Blume–Capel model on the stacked triangular lattice, with J₁, J₂, J₃ and D

The infinite stacked triangular lattice consists of the integer points (x, y, z), with metric R² = x² + xy + y² + 2z². Each site has a spin S = 0 or ±1, and H = Σ J SᵢSⱼ + Σ D Sᵢ², counting each pair once, with couplings labelled by symmetry class.

class | R² | example | pairs per site
1 | 1 | (0,0,0) to (1,0,0) | 3
2 | 2 | (0,0,0) to (0,0,1) | 1
3 | 3 | (0,0,0) to (1,0,1), Δz = ±1 | 6

Bound the ground-state energy per site, E₀, for (J₁, J₂, J₃, D) = (4, 2, −1, 1), (4, 2, 1, −1), (6, 1, 1, 2) and (5, −2, −1, 5).

With spatial averages Q = ⟨S²⟩ and C = ⟨SᵢSⱼ⟩, the energy per site is E = 3J₁C₁ + J₂C₂ + 6J₃C₃ + DQ. An inequality that holds in every state of a small cluster can be averaged over all the cluster's symmetry images. That makes it a linear constraint on these moments in any configuration, periodic or not. Below, a, b, c, … are the values on a cluster's sites, in order, and brackets give the classes of their pairs. Each step adds a constraint that the last optimum violates, and minimizes E again. The steps were picked from a wider search, with the final certificate known.

For (4, 2, −1, 1), E = Q + 12C₁ + 2C₂ − 6C₃. Term by term, E ≥ −20 at the moments (Q, C₁, C₂, C₃) = (0, −1, −1, 1).
On the pair a (0,0,0), b (1,0,1) [in class 3], the integer N = a−b has ⟨N⟩ = 0 and ⟨N²⟩ = 2Q − 2C₃, so N(N−1) ≥ 0 gives L₁ = Q − C₃ ≥ 0. It was −1 at the last optimum; now linear programming gives E ≥ −19 at (1, −1, −1, 1).
On the triangle a (0,0,0), b (0,1,0), c (1,0,1) [ab in class 1; ac, bc in 3], (a+b−2c)(a+b−2c−1) ≥ 0 gives L₂ = 3Q + C₁ − 4C₃ ≥ 0. It was −2; now E ≥ −16 at (1, −1, −1, 1/2).
On (0,0,0), (1,0,0), (0,1,0) [all pairs in class 1], ab + ac + bc ≥ −1 in all 3³ states, so L₃ = 1 + 3C₁ ≥ 0. It was −2; now E ≥ −9 at (1, −1/3, −1, 2/3).
On the sites of L₂, ab − ac − bc ≥ −1 in all 3³ states, so L₄ = 1 + C₁ − 2C₃ ≥ 0. It was −2/3; now E ≥ −67/9 at (5/9, −1/3, −1, 1/3).
On (0,0,0), (0,0,1) [in class 2], a² + b² + 2ab ≥ 0 in all 3² states, so L₅ = Q + C₂ ≥ 0. It was −4/9; now E ≥ −7 at (1, −1/3, −1, 1/3).
The certificate is E + 7 = 3L₃ + 3L₄ + L₅ + (1 + C₂), in which no term is negative. From above, a search of periodic cells suggests S = −1 where y + z ≡ 0 mod 2; otherwise S = +1 (2-site cell). Per cell SᵢSⱼ sums to −2 over 6, −2 over 2 and 4 over 12 pairs, which matches the optimum, so E₀ = −7.
Relative to the ordering energy (a uniformly random configuration’s energy minus this one’s), 2/3 + 7 = 23/3, the gap went 170%, 157%, 117%, 26%, 5.8%, 0, and dropping one constraint reopens it to 78% (L₃), 26% (L₄) or 5.8% (L₅). As Q = 1 + L₅ − (1 + C₂), and Q ≤ 1 always, any configuration within ε of E₀ has 1 − ε ≤ Q ≤ 1.

For (4, 2, 1, −1), E = −Q + 12C₁ + 2C₂ + 6C₃. With L₁ to L₅, E ≥ −13 at (1, −1/3, −1, −1).
On the sites of L₂, ab + ac + bc ≥ −1 in all 3³ states, so L₆ = 1 + C₁ + 2C₃ ≥ 0. It was −4/3; now E ≥ −9 at (1, −1/3, −1, −1/3).
On (0,0,0), (1,0,0), (0,0,1) [ab in 1; ac in 2; bc in 3], ab + ac + bc ≥ −1 in all 3³ states, so L₇ = 1 + C₁ + C₂ + C₃ ≥ 0. It was −2/3; now E ≥ −23/3 at (1, −1/3, −1/3, −1/3).
On a (0,0,0), b (1,0,0), c (0,1,0), d (0,0,1), e (1,0,1), add these lines, whose means follow the arrows:
  ab + ac + bc + de → 4C₁
  ad + be → 2C₂
  ae + bd + cd + ce → 4C₃
Over 3⁵ states the least sum is −2, so L₈ = 1 + 2C₁ + C₂ + 2C₃ ≥ 0. It was −2/3; now E ≥ −19/3 at (1, −1/3, 1/3, −1/3).
The certificate is E + 19/3 = (7/3)L₃ + L₆ + 2L₈ + (1 − Q). Take S = −1 where 2x − 2y + 3z ≡ 0, 1, 4 mod 6; otherwise S = +1 (6-site cell). Per cell SᵢSⱼ sums to −6 over 18, 2 over 6 and −12 over 36 pairs, which matches the optimum, so E₀ = −19/3.
Relative to the ordering energy, −2/3 + 19/3 = 17/3, the gap went 118%, 47%, 24%, 0, and dropping one constraint reopens it to 82% (L₃), 12% (L₆) or 24% (L₈). For general couplings the multipliers are (3J₁ − J₂ − 3J₃)/3 on L₃, 3J₃ − J₂ on L₆, J₂ on L₈ and −D on (1 − Q). Varying J₂ alone, the proof holds for 0 ≤ J₂ ≤ 3. Below 0 the structure is beaten by S = −1 where y ≡ 0 mod 2; otherwise S = +1 (2-site cell), with moments (1, −1/3, 1, −1/3). Above 3 it is beaten by S = −1 where y + z ≡ 0 mod 2; otherwise S = +1 (2-site cell), with moments (1, −1/3, −1, 1/3).

For (6, 1, 1, 2), E = 2Q + 18C₁ + C₂ + 6C₃. With L₁ to L₈, E ≥ −23/3 at (0, −1/3, 1/3, −1/3).
On the sites of L₁, a² + b² + 2ab ≥ 0 in all 3² states, so L₉ = Q + C₃ ≥ 0. It was −1/3; now E ≥ −7 at (1/3, −1/3, 1/3, −1/3).
On the sites of L₂, a² + b² + 2c² + 2ab + 3ac + 3bc ≥ 0 in all 3³ states, so L₁₀ = 2Q + C₁ + 3C₃ ≥ 0. It was −2/3; now E ≥ −19/3 at (2/3, −1/3, 1/3, −1/3).
On the tetrahedron a (0,0,0), b (0,1,0), c (0,0,1), d (1,0,1), add:
  2(b² + d²) + a² + c² → 6Q
  3(ab + cd) → 6C₁
  2ac → 2C₂
  4bd + 3(ad + bc) → 10C₃
Over 3⁴ states the least sum is 0, so L₁₁ = 3Q + 3C₁ + C₂ + 5C₃ ≥ 0. It was −1/3; now E ≥ −55/9 at (7/9, −1/3, 1/3, −1/3).
On the sites of L₈, add:
  2c² + a² + b² + d² + e² → 6Q
  3(ac + bc) + 2(ab + de) → 10C₁
  2(ad + be) → 4C₂
  3(cd + ce) + 2(ae + bd) → 10C₃
Over 3⁵ states the least sum is 0, so L₁₂ = 3Q + 5C₁ + 2C₂ + 5C₃ ≥ 0. It was −1/3; now E ≥ −6 at (2/3, −1/3, 2/3, −1/3).
The certificate is E + 6 = (37/8)L₃ + (11/8)L₆ + (1/4)L₁₀ + (1/2)L₁₂. Take S = −1 where x − y ≡ 0 mod 3; S = +1 for 2; otherwise S = 0 (3-site cell). Per cell SᵢSⱼ sums to −3 over 9, 2 over 3 and −6 over 18 pairs, which matches the optimum, so E₀ = −6.
Relative to the ordering energy, 4/3 + 6 = 22/3, the gap went 23%, 14%, 4.5%, 1.5%, 0, and dropping one constraint reopens it to 123% (L₃), 7.6% (L₆) or 1.5% (L₁₂). Dropping just L₁₀ costs nothing. The simpler choice of S = −1 where y ≡ 0 mod 2; otherwise S = +1 (2-site cell) has moments (1, −1/3, 1, −1/3), so the certificate's nonzero terms are L₁₀ = 2/3 and L₁₂ = 5/3, and it lies (1/4)·(2/3) + (1/2)·(5/3) = 1 above the lower bound.

For (5, −2, −1, 5), E = 5Q + 15C₁ − 2C₂ − 6C₃. With L₁ to L₁₂, E ≥ −328/51 at (7/51, −1/3, 1, 1/51).
On the sites of L₇, (a+b−2c)(a+b−2c−1) ≥ 0 gives L₁₃ = 3Q + C₁ − 2C₂ − 2C₃ ≥ 0. It was −100/51; now E ≥ −44/9 at (5/9, −1/3, 1/3, 1/3).
On a (0,0,0), b (1,0,0), c (0,1,0), d (0,0,1), e (1,0,1), f (0,1,1) [ab, ac, bc, de, df, ef in 1; ad, be, cf in 2; ae, af, bd, bf, cd, ce in 3], N = d+e+f−a−b−c has ⟨N⟩ = 0 and ⟨N²⟩ = 6Q + 12C₁ − 6C₂ − 12C₃, so N(N−1) ≥ 0 gives L₁₄ = Q + 2C₁ − C₂ − 2C₃ ≥ 0. It was −10/9; now E ≥ −22/9 at (5/9, −1/3, −5/9, 2/9).
On the sites of L₃, a² + b² + c² + 2ab + 2ac + 2bc ≥ 0 in all 3³ states, so L₁₅ = Q + 2C₁ ≥ 0. It was −1/9; now E ≥ −7/3 at (2/3, −1/3, −2/3, 1/3).
The certificate is E + 7/3 = (7/3)L₃ + L₅ + 3L₁₄ + L₁₅. Take S = −1 where 2x − 2y + 3z ≡ 0, 1 mod 6; S = +1 for 3, 4; otherwise S = 0 (6-site cell). Per cell SᵢSⱼ sums to −6 over 18, −4 over 6 and 12 over 36 pairs, which matches the optimum, so E₀ = −7/3.
Relative to the ordering energy, 10/3 + 7/3 = 17/3, the gap went 72%, 45%, 2.0%, 0, and dropping one constraint reopens it to 12% (L₃), 41% (L₁₄) or 2.0% (L₁₅). Dropping just L₅ costs nothing. For general couplings the multipliers are (3J₁ + 2J₂ − 6J₃ − 2D)/3 on L₃, J₂ − 3J₃ on L₅, −3J₃ on L₁₄ and 6J₃ + D − J₂ on L₁₅. Varying D alone, the proof holds for 4 ≤ D ≤ 17/2. Above 17/2 the structure is beaten by S = 0 everywhere, with moments (0, 0, 0, 0).

The searches whose results were kept took 0.2 s, with candidate clusters and inequalities already listed.